Raising a lower bound with many small moment matrices: one O–H σ bond and two O–O σ bonds of trioxidane

Trioxidane (H₂O₃, SMILES OOO, with its heavy atoms numbered from the left). Bond lengths in Å: O1–O2, O2–O3 1.39; O1–H4 0.97. We keep 6 electrons in 6 localized RHF/cc-pVDZ orbitals, and freeze the other 20. Filled in the mean field: 1 = σ(O1–H4), 2 = σ(O1–O2), 3 = σ(O2–O3). Empty: 4 = σ*(O1–O2), 5 = σ*(O2–O3), 6 = σ*(O1–H4).

Let a_p and b_p remove an up and a down electron from orbital p, and E_pq = a_p†a_q + b_p†b_q. Then H = Σ h_pq E_pq + ½ Σ (pq|rs) (E_pq E_rs − δ_qr E_ps) is defined by these rounded integrals, with h_pq = h_qp and (pq|rs) = (qp|rs) = (rs|pq). Any others are set to zero. That can drop small repulsion integrals, apart from their mean field, which we add to h. With that and the rounding, this H is only a model of the active space. Energies are in millihartree.
h11 = −3470, h22 = −3698, h33 = −3227, h44 = −2824, h55 = −2346, h66 = −2112, h12 = −269, h13 = −1, h14 = −124, h15 = −4, h16 = −376, h23 = −172, h24 = −13, h25 = −22, h26 = 9, h34 = 93, h35 = −351, h45 = 49, h46 = −41, h56 = 5
(11|11) = 876, (11|22) = 524, (11|33) = 274, (11|44) = 529, (11|55) = 275, (11|66) = 707, (22|22) = 787, (22|33) = 478, (22|44) = 722, (22|55) = 476, (22|66) = 443, (33|33) = 787, (33|44) = 476, (33|55) = 722, (33|66) = 251, (44|44) = 718, (44|55) = 482, (44|66) = 449, (55|55) = 718, (55|66) = 251, (66|66) = 661
(12|12) = 29, (14|14) = 31, (16|16) = 173, (23|23) = 20, (24|24) = 222, (25|25) = 19, (26|26) = 15, (34|34) = 19, (35|35) = 222, (45|45) = 23, (46|46) = 18
(11|12) = 11, (11|14) = 13, (11|15) = 4, (11|16) = 106, (11|24) = 155, (11|25) = −12, (11|26) = 18, (11|34) = −24, (11|35) = 41, (11|45) = −11, (11|46) = −5, (22|12) = 48, (22|13) = −4, (22|14) = 40, (22|16) = 114, (22|23) = 25, (22|24) = −15, (22|26) = −8, (22|34) = −32, (22|35) = 135, (33|12) = 16, (33|14) = 18, (33|16) = 27, (33|23) = 25, (33|24) = −135, (33|25) = 32, (33|26) = −10, (33|35) = 15, (33|46) = 7, (33|56) = −7, (44|12) = 32, (44|14) = 28, (44|16) = 128, (44|23) = 14, (44|24) = −6, (44|25) = −7, (44|26) = −12, (44|34) = −22, (44|35) = 136, (44|45) = 6, (44|46) = −8, (55|12) = 15, (55|14) = 18, (55|16) = 29, (55|23) = 14, (55|24) = −136, (55|25) = 22, (55|26) = −10, (55|34) = 7, (55|35) = 6, (55|45) = 6, (55|46) = 6, (55|56) = −7, (66|16) = 21, (66|24) = 120, (66|25) = −9, (66|26) = 16, (66|34) = −19, (66|35) = 34, (66|45) = −8, (66|46) = −9
(12|14) = 29, (12|16) = 16, (12|24) = 7, (12|26) = 12, (12|35) = 5, (12|46) = 16, (14|16) = 8, (14|26) = 14, (14|35) = 7, (14|46) = 19, (16|24) = 67, (16|25) = −4, (16|26) = −15, (16|34) = −8, (16|35) = 10, (16|45) = −4, (16|46) = −10, (23|24) = −20, (23|25) = 16, (23|34) = −16, (23|35) = 20, (23|45) = −16, (24|25) = −10, (24|34) = −7, (24|35) = −69, (24|45) = −14, (24|46) = −11, (25|34) = −14, (25|35) = −7, (25|45) = −18, (26|46) = 15, (34|35) = −10, (34|45) = 18, (35|36) = −4, (35|45) = 14

E₀ is the lowest energy of this finite-basis H for 6 electrons with total spin 0. ⟨H⟩ is linear in the moments γ_pq = ⟨E_pq⟩ and Γ(pq|rs) = ⟨E_pq E_rs⟩ − δ_qr γ_ps, the spin-free one- and two-electron reduced density matrices (RDMs). As H is real, we can take the state to be real, with γ_pq = γ_qp and Γ(pq|rs) = Γ(rs|pq) = Γ(qp|sr). Minimizing ⟨H⟩ over all values of the moments that meet a chosen set of necessary conditions is a semidefinite program, and gives a lower bound (the variational 2-RDM method, or bootstrap).

Our operators are the excitations E_pq, the triplet excitations M_pq = √6 b_p†a_q, the singlet pairs S_pq = b_q a_p + b_p a_q, the triplet pairs T_pq = √6 a_q a_p, the hole pairs S† and T†, and c_p = √2 a_p and c†. The square roots only clear fractions. Averaging a state over all directions of its spin leaves γ and Γ unchanged, so we always do so, for trial states too. Then γ and Γ determine the averages of our operators' products. Normal ordering gives
⟨S_pq†S_rs⟩ = Γ(pr|qs) + Γ(ps|qr)
⟨T_pq†T_rs⟩ = Γ(pr|qs) − Γ(ps|qr)
For holes, add 2δ_pq w_rs + 2δ_rs w_pq − δ_ps w_rq − δ_rq w_ps to each Γ(pq|rs), where w = δ − γ.

The N-representability conditions that we impose are:
- Sum rules, two for the number of electrons and one for the total spin: Σ γ_pp = 6, Σ_r Γ(pq|rr) = 5γ_pq and Σ_r Γ(pr|rq) = −γ_pq.
- Box bounds: 0 ≤ γ_pp ≤ 2, 0 ≤ Γ(pp|qq) ≤ 4, and any other γ is within ±1 and Γ within ±2.
- ⟨A†A⟩ ≥ 0 for each single operator A above.
- The square O†O has ⟨O†O⟩ ≥ 0 for every real combination O of the operators in a chosen basis, so that their moment matrix ⟨A†B⟩ is positive semidefinite. It has a block for each type of operator, and the constant 1 counts as type E. Complete blocks give the P (S, T), Q (S†, T†) and G (E, M) conditions.

This H is small enough to diagonalize, so we do that first. To make a trial state, we take the main kets of the exact lowest state, and optimize and round their amplitudes. This trial state, which we don't normalize, gives an upper bound. In its kets, pq creates the singlet pair a_p†b_q† + a_q†b_p†, and pp creates a_p†b_p†.
ψ = 200|11 22 33⟩ − 25|11 22 55⟩ − 25|11 33 44⟩ − 16|22 33 66⟩ + 4|11 44 55⟩ + 3|11 24 35⟩ − 3|16 24 33⟩ − 3|22 33 44⟩ − 2|11 22 44⟩ − 2|11 23 44⟩ − 2|11 23 45⟩ − 2|11 23 55⟩ − 2|11 33 55⟩ − 2|12 33 44⟩ + 2|12 33 46⟩ − 2|12 33 66⟩ + 2|22 55 66⟩ + 2|33 44 66⟩ + |11 22 45⟩ + |11 33 45⟩ − |14 22 35⟩ + |16 22 34⟩ − |16 22 35⟩
Its energy is U ≈ −13417.715, and its correlation energy, counted from its first ket, is 84. The orbitals hold 1.98, 1.96, 1.97, 0.04, 0.03 and 0.02 electrons. By the gap we mean U minus the lower bound, and by a gain or loss a rise or fall of the lower bound. We also solve with complete blocks beforehand, and use that bound and E₀ to judge our progress and decide when to stop.

We start with these operators in the basis:
Complete blocks: E, M
The bound is then −13431.41.

Small matrices are cheaper than large ones, so instead of enlarging that basis we now choose small sets of operators of one type, and require each set's own moment matrix to be positive semidefinite. Sets may overlap. A step can start a new set, extend one, or merge two, and its cost is the number of new entries below the diagonal. At each step we look for moves that would rule out the current minimizer, and shortlist them by cheap estimates that use ψ. We try each candidate by solving again, and keep the one that gains most for its cost. Those that we show or work through are picked afterwards: the best of each sort of move, and a random sample of the others. Choices are made before rounding, and ties or very near ties are broken arbitrarily. Gains, losses and computed bounds follow from the rounded gaps, so a very small gain or loss shows as zero. Moments, matrix entries, weights and other diagnostics are each rounded from unrounded values, so they can disagree in the last digits, or show as zero when small. Numbers are computed in floating point unless they are called proved. Proved bounds are rounded outwards, and the windows between them come from the printed numbers, as do percentages. By the minimizer we mean the optimal moments, taken near their analytic centre if they aren't unique.

The dual solution is a certificate: it writes ⟨H⟩ as the bound plus nonnegative terms, such as weighted squares. A term's slack is its value in ψ, so the slacks add up to the gap and show where the bound, or ψ, falls short. In a tight certificate, an operator's square can therefore have a large weight only if the operator nearly annihilates ψ. A certificate's split into squares isn't unique, so squares that we quote in different places can come from different splits.

Step 1. The gap is 13.69. We try 18 candidates, and show 5.
Slack in each block or other part of the certificate, leaving out any that rounds to zero: E 10.1, M 3.6.
The off-diagonal moments that lower the minimizer's energy most, relative to ψ, are Γ(16|16) = −0.19 (−0.16 in ψ; coefficient 173 in ⟨H⟩, counting every term with this moment), Γ(16|22) = −0.025 (0.000 in ψ; coefficient 228 in ⟨H⟩) and Γ(24|24) = −0.271 (−0.246 in ψ; coefficient 222 in ⟨H⟩).
The minimizer has Γ(23|45) = 0.012 (0.001 in ψ; coefficient −32 in ⟨H⟩) and Γ(25|43) = 0.007 (0.000 in ψ; coefficient −28 in ⟨H⟩). For A = S35† and B = S24†,
⟨A†A⟩ = 2 − γ33 − γ55 + Γ(33|55) + Γ(35|53) = 0.004
⟨A†B⟩ = Γ(23|45) + Γ(25|43) = 0.018, ⟨B†B⟩ = 2 − γ22 − γ44 + Γ(22|44) + Γ(24|42) = 0.007
So O = A − 0.9B has ⟨O†O⟩ = −0.023, against 0.0070 in ψ.
candidate | a violated O | ⟨O†O⟩ | in ψ | cost | gain
start {S16, S24} | S16 + 0.8 S24 | −0.0065 | 0.0065 | 1 | 0.15
start {S11†, S33†, S44†} | S11† + 0.9 S33† + 0.2 S44† | −0.10 | 0.20 | 3 | 0.01
start {S16†, S24†} | S16† + 0.9 S24† | −0.0060 | 0.0076 | 1 | 0.10
start {S24†, S35†} | S35† − 0.9 S24† | −0.023 | 0.0070 | 1 | 0.57
start {S33†, S44†, S55†} | S33† + 0.1 S44† + 0.1 S55† | −0.044 | 0.035 | 3 | 2.14
We start {S33†, S44†, S55†}.

Step 2. The gap is 11.55. We try 20 candidates, and show 6.
Terms with most slack, taking at most one from each block: the square of E14 + 0.73 E46 − 0.65 E25 + 0.54 E12 + … with weight 42 has 1.9; the square of M22 + 0.98 M44 + 0.65 M14 + 0.51 M55 + … with weight 23 has 0.8.
candidate | a violated O | ⟨O†O⟩ | in ψ | cost | gain
add S11† to {S33†, S44†, S55†} | S33† + 0.9 S11† + 0.2 S55† + 0.1 S44† | −0.037 | 0.066 | 3 | 0.00
add S22† to {S33†, S44†, S55†} | S22† + 0.8 S33† + 0.2 S44† + 0.2 S55† | −0.10 | 0.051 | 3 | 1.23
start {S11, S22, S44} | S44 + 0.14 S22 + 0.1 S11 | −0.019 | 0.032 | 3 | 0.87
start {S33, S55, S66} | S55 − 0.7 S66 + 0.2 S33 | −0.034 | 0.036 | 3 | 0.01
start {S11†, S44†, S66†} | S11† + 0.1 S44† + 0.1 S66† | −0.026 | 0.030 | 3 | 2.02
start {T16, T26} | T16 − 0.2 T26 | −0.0017 | 0.0010 | 1 | 0.05
We start {S11†, S44†, S66†}.

Step 3. The gap is 9.53. We try 20 candidates, and show 9.
Slack by part: single operators 0.1, E 6.6, M 1.9, S† 0.9.
candidate | a violated O | ⟨O†O⟩ | in ψ | cost | gain
merge {S33†, S44†, S55†} and {S11†, S44†, S66†} | S11† + S33† + 0.2 S55† + 0.06 S66† | −0.034 | 0.026 | 4 | 0.01
add S22† to {S33†, S44†, S55†} | S22† + 0.8 S33† + 0.2 S44† + 0.2 S55† | −0.10 | 0.051 | 3 | 1.01
add S22† to {S11†, S44†, S66†} | S22† + 0.8 S11† + 0.2 S44† + 0.1 S66† | −0.056 | 0.021 | 3 | 0.88
start {S22†, S44†, S55†} | S22† + 0.14 S44† + 0.1 S55† | −0.020 | 0.033 | 3 | 0.64
start {T16, T24} | T16 + 0.5 T24 | −0.0047 | 0.0015 | 1 | 0.15
start {T16, T24, T35} | T35 − 0.9 T16 − 0.7 T24 | −0.035 | 0.0033 | 3 | 0.23
start {T16†, T24†} | T24† + 0.7 T16† | −0.0072 | 0.0031 | 1 | 0.11
start {T16†, T24†, T35†} | T24† − 0.9 T35† + 0.7 T16† | −0.034 | 0.0039 | 3 | 0.21
start {T24†, T35†} | T24† − 0.8 T35† | −0.014 | 0.0035 | 1 | 0.12
We add S22† to {S33†, S44†, S55†}.

Step 4. The gap is 8.52. We try 18 candidates, and show 5.
Terms with most slack: the square of E25 − 0.95 E34 − 0.88 E14 − 0.85 E54 + … with weight 14 has 1.3; the square of M22 + 0.86 M44 − 0.68 M11 + 0.44 M16 + … with weight 44 has 0.6; the square of S11† + 0.09 S66† + 0.04 S44† with weight 163 has 0.45.
Off the diagonal, the energy is lowered most by Γ(16|22) = −0.025 (0.000 in ψ; coefficient 228 in ⟨H⟩), Γ(24|24) = −0.262 (−0.246 in ψ; coefficient 222 in ⟨H⟩) and Γ(11|16) = −0.015 (0.000 in ψ; coefficient 212 in ⟨H⟩).
candidate | a violated O | ⟨O†O⟩ | in ψ | cost | gain
merge {S11†, S44†, S66†} and {S22†, S33†, S44†, S55†} | S33† − 0.4 S22† + 0.1 S55† − 0.1 S66† | −0.021 | 0.048 | 6 | 0.96
add S22† to {S11†, S44†, S66†} | S22† + 0.9 S11† + 0.2 S44† + 0.1 S66† | −0.051 | 0.019 | 3 | 0.78
start {T16, T24} | T16 + 0.7 T24 | −0.0085 | 0.0023 | 1 | 0.24
start {T16†, T24†} | T24† + 0.8 T16† | −0.0063 | 0.0034 | 1 | 0.08
start {T24†, T35†} | T35† − 0.9 T24† | −0.023 | 0.0036 | 1 | 0.40
We start {T24†, T35†}.

Step 5. The gap is 8.12. We try 20 candidates, and show 8.
The minimizer has Γ(11|16) = −0.015 (0.000 in ψ; coefficient 212 in ⟨H⟩) and Γ(12|14) = −0.008 (0.000 in ψ; coefficient 58 in ⟨H⟩). For A = S24†, B = S16† and C = S11†,
⟨A†A⟩ = 2 − γ22 − γ44 + Γ(22|44) + Γ(24|42) = 0.008
⟨A†B⟩ = Γ(12|64) + Γ(14|62) = −0.0074, ⟨B†B⟩ = 2 − γ11 − γ66 + Γ(11|66) + Γ(16|61) = 0.006
⟨A†C⟩ = 2Γ(12|14) = −0.016, ⟨B†C⟩ = −2γ16 + 2Γ(11|16) = −0.003, ⟨C†C⟩ = 4 − 4γ11 + 2Γ(11|11) = 0.037
So O = A + 0.8B + 0.4C has ⟨O†O⟩ = −0.0088, against 0.012 in ψ.
candidate | a violated O | ⟨O†O⟩ | in ψ | cost | gain
merge {S11†, S44†, S66†} and {S22†, S33†, S44†, S55†} | S22† + 0.9 S11† + 0.2 S44† + 0.1 S66† + 0.05 S55† − 0.04 S33† | −0.067 | 0.027 | 6 | 0.93
add S22† to {S11†, S44†, S66†} | S22† + 0.9 S11† + 0.2 S44† + 0.1 S66† | −0.055 | 0.019 | 3 | 0.80
add S11† to {S22†, S33†, S44†, S55†} | S33† + 0.6 S11† + 0.15 S55† + 0.05 S44† | −0.021 | 0.016 | 4 | 0.03
add S66† to {S22†, S33†, S44†, S55†} | S22† − 0.3 S33† + 0.1 S44† + 0.07 S66† | −0.014 | 0.025 | 4 | 0.39
start {S11†, S16†, S24†} | S24† + 0.8 S16† + 0.4 S11† | −0.0088 | 0.012 | 3 | 0.06
start {S22†, S44†, S66†} | S22† + 0.13 S44† + 0.05 S66† | −0.0070 | 0.011 | 3 | 0.14
start {T16, T24} | T16 + 0.6 T24 | −0.0066 | 0.0019 | 1 | 0.19
start {T16, T24, T26} | T16 + 0.6 T24 − 0.2 T26 | −0.0090 | 0.0021 | 3 | 0.29
We add S22† to {S11†, S44†, S66†}.

Step 6. The gap is 7.32. We try 19 candidates, and show 7.
candidate | a violated O | ⟨O†O⟩ | in ψ | cost | gain
merge {S22†, S33†, S44†, S55†} and {S11†, S22†, S44†, S66†} | S33† + 0.4 S11† − 0.3 S22† + 0.13 S55† − 0.03 S66† | −0.023 | 0.018 | 4 | 0.13
add S33† to {S11†, S22†, S44†, S66†} | S22† − 0.4 S33† + 0.1 S44† + 0.05 S66† | −0.0085 | 0.018 | 4 | 0.06
add T16† to {T24†, T35†} | T24† + 0.9 T16† | −0.014 | 0.0037 | 2 | 0.25
start {S16†, S24†} | S16† + 0.9 S24† | −0.0068 | 0.0076 | 1 | 0.10
start {S16†, S24†, S35†} | S24† + 0.9 S16† − 0.5 S35† | −0.010 | 0.0077 | 3 | 0.10
start {T16, T24} | T16 + 0.8 T24 | −0.014 | 0.0029 | 1 | 0.38
start {T16†, T24†} | T24† + 0.9 T16† | −0.014 | 0.0037 | 1 | 0.25
We start {T16, T24}.

Step 7. The gap is 6.94. We try 18 candidates, and show 7.
Slack by part: E 4.8, M 1.4, S† 0.5, T 0.1, T† 0.1.
The minimizer has Γ(45|45) = −0.018 (0.005 in ψ; coefficient 23 in ⟨H⟩), Γ(22|22) = 1.95, Γ(24|24) = −0.261, Γ(25|25) = −0.06, Γ(44|44) = 0.038 and Γ(55|55) = 0.034. For O = S44 + 0.6 S55 + 0.15 S22,
⟨O†O⟩ = 2Γ(44|44) + 0.72Γ(55|55) + 0.045Γ(22|22) + 2.4Γ(45|45) + 0.6Γ(24|24) + 0.36Γ(25|25) = 0.076 + 0.024 + 0.088 − 0.043 − 0.157 − 0.022 = −0.034, against 0.033 in ψ.
candidate | a violated O | ⟨O†O⟩ | in ψ | cost | gain
merge {S22†, S33†, S44†, S55†} and {S11†, S22†, S44†, S66†} | S33† − 0.3 S22† + 0.1 S11† + 0.1 S55† − 0.06 S66† | −0.015 | 0.023 | 4 | 0.10
add S24† to {S11†, S22†, S44†, S66†} | S11† + 0.8 S24† + 0.1 S66† | −0.010 | 0.0069 | 4 | 0.16
add S33† to {S11†, S22†, S44†, S66†} | S22† − 0.4 S33† + 0.1 S44† + 0.05 S66† | −0.0074 | 0.018 | 4 | 0.05
add T26 to {T16, T24} | T16 + 0.5 T24 − 0.2 T26 | −0.0015 | 0.0017 | 2 | 0.08
start {S22, S44, S55} | S44 + 0.6 S55 + 0.15 S22 | −0.034 | 0.033 | 3 | 0.26
start {S33, S44, S55} | S55 + 0.5 S44 + 0.15 S33 | −0.034 | 0.024 | 3 | 0.37
start {S33, S55, S66} | S55 − 0.7 S66 + 0.2 S33 | −0.021 | 0.036 | 3 | 0.01
We start {S33, S44, S55}.

Step 8. The gap is 6.57. We try 19 candidates, and show 6.
The minimizer has Γ(46|46) = −0.010 (0.003 in ψ; coefficient 18 in ⟨H⟩), Γ(26|26) = −0.054 (0.00 in ψ; coefficient 15 in ⟨H⟩), Γ(22|22) = 1.95, Γ(24|24) = −0.261, Γ(44|44) = 0.038 and Γ(66|66) = 0.016. For O = S44 + 0.7 S66 + 0.15 S22,
⟨O†O⟩ = 2Γ(44|44) + 0.98Γ(66|66) + 0.045Γ(22|22) + 2.8Γ(46|46) + 0.6Γ(24|24) + 0.42Γ(26|26) = 0.076 + 0.016 + 0.088 − 0.028 − 0.157 − 0.023 = −0.028, against 0.025 in ψ.
candidate | a violated O | ⟨O†O⟩ | in ψ | cost | gain
merge {S22†, S33†, S44†, S55†} and {S11†, S22†, S44†, S66†} | S33† − 0.8 S11† + 0.1 S55† − 0.1 S66† | −0.017 | 0.0082 | 4 | 0.07
add S22 to {S33, S44, S55} | S55 + 0.9 S44 + 0.2 S22 + 0.15 S33 | −0.051 | 0.029 | 3 | 0.50
add S24† to {S22†, S33†, S44†, S55†} | S33† − 0.7 S24† + 0.13 S55† | −0.0080 | 0.0042 | 4 | 0.03
add T35 to {T16, T24} | T16 − T35 | −0.016 | 0.0030 | 2 | 0.00
add T16† to {T24†, T35†} | T35† − 0.9 T16† | −0.013 | 0.0044 | 2 | 0.00
start {S22, S44, S66} | S44 + 0.7 S66 + 0.15 S22 | −0.028 | 0.025 | 3 | 0.14
We add S22 to {S33, S44, S55}.

Step 9. The gap is 6.07. We try 22 candidates, and show 6.
Terms with most slack: the square of E22 + 0.97 E44 + 0.91 E33 − 3.82 + … with weight 327 has 0.9; the square of M44 + 0.99 M22 + 0.97 M33 + 0.95 M55 + … with weight 32 has 0.39.
The minimizer has Γ(46|46) = −0.0102 (0.003 in ψ; coefficient 18 in ⟨H⟩), Γ(11|11) = 1.98, Γ(14|14) = −0.062, Γ(16|16) = −0.172, Γ(44|44) = 0.038 and Γ(66|66) = 0.0157. For O = S66 + 0.4 S44 + 0.1 S11,
⟨O†O⟩ = 2Γ(66|66) + 0.32Γ(44|44) + 0.02Γ(11|11) + 1.6Γ(46|46) + 0.4Γ(16|16) + 0.16Γ(14|14) = 0.0314 + 0.0122 + 0.0396 − 0.0163 − 0.0688 − 0.0099 = −0.0118, against 0.012 in ψ.
candidate | a violated O | ⟨O†O⟩ | in ψ | cost | gain
merge {S22†, S33†, S44†, S55†} and {S11†, S22†, S44†, S66†} | S33† − 0.8 S11† + 0.1 S55† − 0.1 S66† | −0.015 | 0.0082 | 4 | 0.02
add S35 to {S22, S33, S44, S55} | S35 + 0.9 S44 + 0.1 S22 | −0.0089 | 0.0069 | 4 | 0.04
add T26 to {T16, T24} | T16 + 0.4 T24 − 0.2 T26 | −0.0015 | 0.0014 | 2 | 0.09
start {S11, S44, S66} | S66 + 0.4 S44 + 0.1 S11 | −0.012 | 0.012 | 3 | 0.13
start {S22, S44, S66} | S44 + 0.7 S66 + 0.15 S22 | −0.026 | 0.025 | 3 | 0.12
start {S24, S35, S45} | S35 − 0.8 S24 + 0.3 S45 | −0.011 | 0.0068 | 3 | 0.05
We add T26 to {T16, T24}.

Step 10. The gap is 5.98. We try 21 candidates, and show 6.
Off the diagonal, the energy is lowered most by Γ(16|22) = −0.024 (0.000 in ψ; coefficient 228 in ⟨H⟩), Γ(24|24) = −0.260 (−0.246 in ψ; coefficient 222 in ⟨H⟩) and Γ(11|16) = −0.015 (0.000 in ψ; coefficient 212 in ⟨H⟩).
The minimizer has Γ(13|13) = 0.006 (0.000 in ψ; coefficient 0 in ⟨H⟩) and Γ(36|36) = 0.06 (0.00 in ψ; coefficient 0 in ⟨H⟩). For A = S11†, B = S33† and C = S66†,
⟨A†A⟩ = 4 − 4γ11 + 2Γ(11|11) = 0.0333
⟨A†B⟩ = 2Γ(13|13) = 0.0128, ⟨B†B⟩ = 4 − 4γ33 + 2Γ(33|33) = 0.071
⟨A†C⟩ = 2Γ(16|16) = −0.342, ⟨B†C⟩ = 2Γ(36|36) = 0.115, ⟨C†C⟩ = 4 − 4γ66 + 2Γ(66|66) = 3.96
So O = A − 0.3B + 0.1C has ⟨O†O⟩ = −0.0037, against 0.0078 in ψ.
candidate | a violated O | ⟨O†O⟩ | in ψ | cost | gain
merge {S22†, S33†, S44†, S55†} and {S11†, S22†, S44†, S66†} | S33† − 0.9 S11† + 0.1 S55† − 0.1 S66† | −0.028 | 0.0062 | 4 | 0.01
add S66 to {S22, S33, S44, S55} | S44 + 0.7 S66 + 0.15 S22 | −0.029 | 0.025 | 4 | 0.13
add S24† to {S11†, S22†, S44†, S66†} | S11† + 0.8 S24† + 0.1 S66† | −0.010 | 0.0069 | 4 | 0.16
add T14 to {T16, T24, T26} | T16 + 0.6 T24 − 0.2 T26 − 0.1 T14 | −0.0012 | 0.0013 | 3 | 0.05
add T25† to {T24†, T35†} | T35† − 0.8 T24† + 0.1 T25† | −0.0015 | 0.0023 | 2 | 0.05
start {S11, S44, S66} | S66 + 0.4 S44 + 0.1 S11 | −0.012 | 0.012 | 3 | 0.14
We start {S11, S44, S66}.

Step 11. The gap is 5.84. We try 21 candidates, and show 9.
candidate | a violated O | ⟨O†O⟩ | in ψ | cost | gain
merge {S22, S33, S44, S55} and {S11, S44, S66} | S55 − S66 + 0.2 S33 − 0.1 S11 | −0.043 | 0.026 | 6 | 0.30
add S66 to {S22, S33, S44, S55} | S55 − 0.7 S66 + 0.15 S33 | −0.030 | 0.017 | 4 | 0.02
add S22 to {S11, S44, S66} | S66 + 0.9 S44 + 0.15 S22 + 0.1 S11 | −0.047 | 0.010 | 3 | 0.30
add T25† to {T24†, T35†} | T35† − 0.9 T24† + 0.1 T25† | −0.0018 | 0.0027 | 2 | 0.05
start {S24, S33, S55} | S55 − 0.8 S24 + 0.13 S33 | −0.013 | 0.0062 | 3 | 0.02
start {S11†, S24†, S66†} | S11† + 0.8 S24† + 0.1 S66† | −0.014 | 0.0069 | 3 | 0.08
start {S16†, S24†, S35†} | S24† − S35† + 0.5 S16† | −0.016 | 0.0079 | 3 | 0.02
start {T24, T25, T35} | T35 − 0.5 T24 − 0.1 T25 | −0.0020 | 0.0019 | 3 | 0.03
start {T24, T35} | T35 − 0.6 T24 | −0.0013 | 0.0029 | 1 | 0.02
We add S22 to {S11, S44, S66}.

Step 12. The gap is 5.54. We try 22 candidates, and show 8.
The minimizer has Γ(23|45) = 0.009 (0.001 in ψ; coefficient −32 in ⟨H⟩). For A = T35 and B = T24,
⟨A†A⟩ = Γ(33|55) − Γ(35|53) = 0.0011
⟨A†B⟩ = Γ(23|45) − Γ(25|43) = 0.0038, ⟨B†B⟩ = Γ(22|44) − Γ(24|42) = 0.0061
So O = A − 0.5B has ⟨O†O⟩ = −0.0012, against 0.0025 in ψ.
candidate | a violated O | ⟨O†O⟩ | in ψ | cost | gain
merge {S22, S33, S44, S55} and {S11, S22, S44, S66} | S66 − 0.9 S55 − 0.15 S33 + 0.1 S11 | −0.045 | 0.0090 | 4 | 0.00
add S12 to {S11, S22, S44, S66} | S66 + 0.7 S44 + 0.1 S11 + 0.1 S22 − 0.04 S12 | −0.0037 | 0.0018 | 4 | 0.05
add S24† to {S11†, S22†, S44†, S66†} | S11† + 0.8 S24† + 0.1 S66† | −0.014 | 0.0069 | 4 | 0.15
add S35† to {S11†, S22†, S44†, S66†} | S11† + 0.9 S35† + 0.1 S66† | −0.020 | 0.0058 | 4 | 0.00
add T25† to {T24†, T35†} | T24† − T35† − 0.1 T25† | −0.0020 | 0.0031 | 2 | 0.05
start {S24, S35} | S35 − 0.8 S24 | −0.011 | 0.0065 | 1 | 0.03
start {S24, S35, S36} | S35 − 0.9 S24 − 0.3 S36 | −0.014 | 0.0088 | 3 | 0.04
start {T24, T35} | T35 − 0.5 T24 | −0.0012 | 0.0025 | 1 | 0.01
We add S24† to {S11†, S22†, S44†, S66†}.

Steps 13 to 18, showing only what we keep:
step | gap | choice | cost | gain
13 | 5.39 | start {S24, S35} | 1 | 0.04
14 | 5.35 | add T25† to {T24†, T35†} | 2 | 0.06
15 | 5.29 | add T34† to {T24†, T25†, T35†} | 3 | 0.07
16 | 5.22 | add S45 to {S24, S35} | 2 | 0.03
17 | 5.19 | add S24 to {S22, S33, S44, S55} | 4 | 0.06
18 | 5.13 | add S35† to {S22†, S33†, S44†, S55†} | 4 | 0.07

We stop here, because the gap meets our target of 5.10. We did try 24 more candidates, which would have gained up to 0.06, but we leave them out. We end with 7 sets and 48 entries, for which the bound is −13422.78 and the gap is 5.06:
set | loss if removed
S11, S22, S44, S66 | 0.45
S24, S35, S45 | 0.15
S22, S24, S33, S44, S55 | 1.01
S11†, S22†, S24†, S44†, S66† | 1.93
S22†, S33†, S35†, S44†, S55† | 1.35
T16, T24, T26 | 0.94
T24†, T25†, T34†, T35† | 0.44
Merging all the sets of each type would take 73 entries and leave a gap of 4.86.

Completing every block, which gives all of P, Q and G, would leave a gap of 4.22. Adding the T1 and T2 conditions as well, ⟨O†O + OO†⟩ ≥ 0 for every cubic O, would leave 1.148.

The sum-of-squares certificate for the conditions that we chose, rounded to rational numbers and verified in exact arithmetic, proves E₀ ≥ −13422.78. These are some of its main squares:
weight | operator | slack
685 | E33 + 0.98 E55 + 0.46 E44 − 2.91 + … | 0.7
513 | E16 + 0.14 E44 + 0.14 E24 − 0.22 + … | 0.5
474 | E35 − 0.14 E24 + 0.14 E53 − 0.25 + … | 0.4
354 | E24 + 0.13 E42 − 0.1 E32 + 0.17 + … | 0.5
206 | E22 + 0.95 E44 + 0.46 E12 − 2 + … | 0.7
88 | M35 + 0.36 M55 + 0.35 M33 − 0.14 M24 + … | 0.2
The sum E33 + E55 counts the electrons in σ(O2–O3) and σ*(O2–O3) together, and that number fluctuates much less than its parts: its variance is 0.0013 in ψ, against 0.064 for E33 alone.
Since E16 takes an electron from the nearly empty σ*(O1–H4), it nearly annihilates ψ, and its square averages to only 0.016 there.
To see why E35 and E53 go together, note that E35|11 22 55⟩ = E53|11 22 33⟩. These kets have amplitudes −25 and 200 in ψ, so they cancel in E35 + 0.12 E53. Its square averages to 0.0039 in ψ, against 0.035 for E35 alone.

With the trial state, we have proved −13422.78 ≤ E₀ ≤ −13417.71, a window of 5.07, or 6.0% of ψ's correlation energy. Our earlier diagonalization gave E₀ ≈ −13418.76, so the lower bound is off by 4.02 and the upper by 1.05.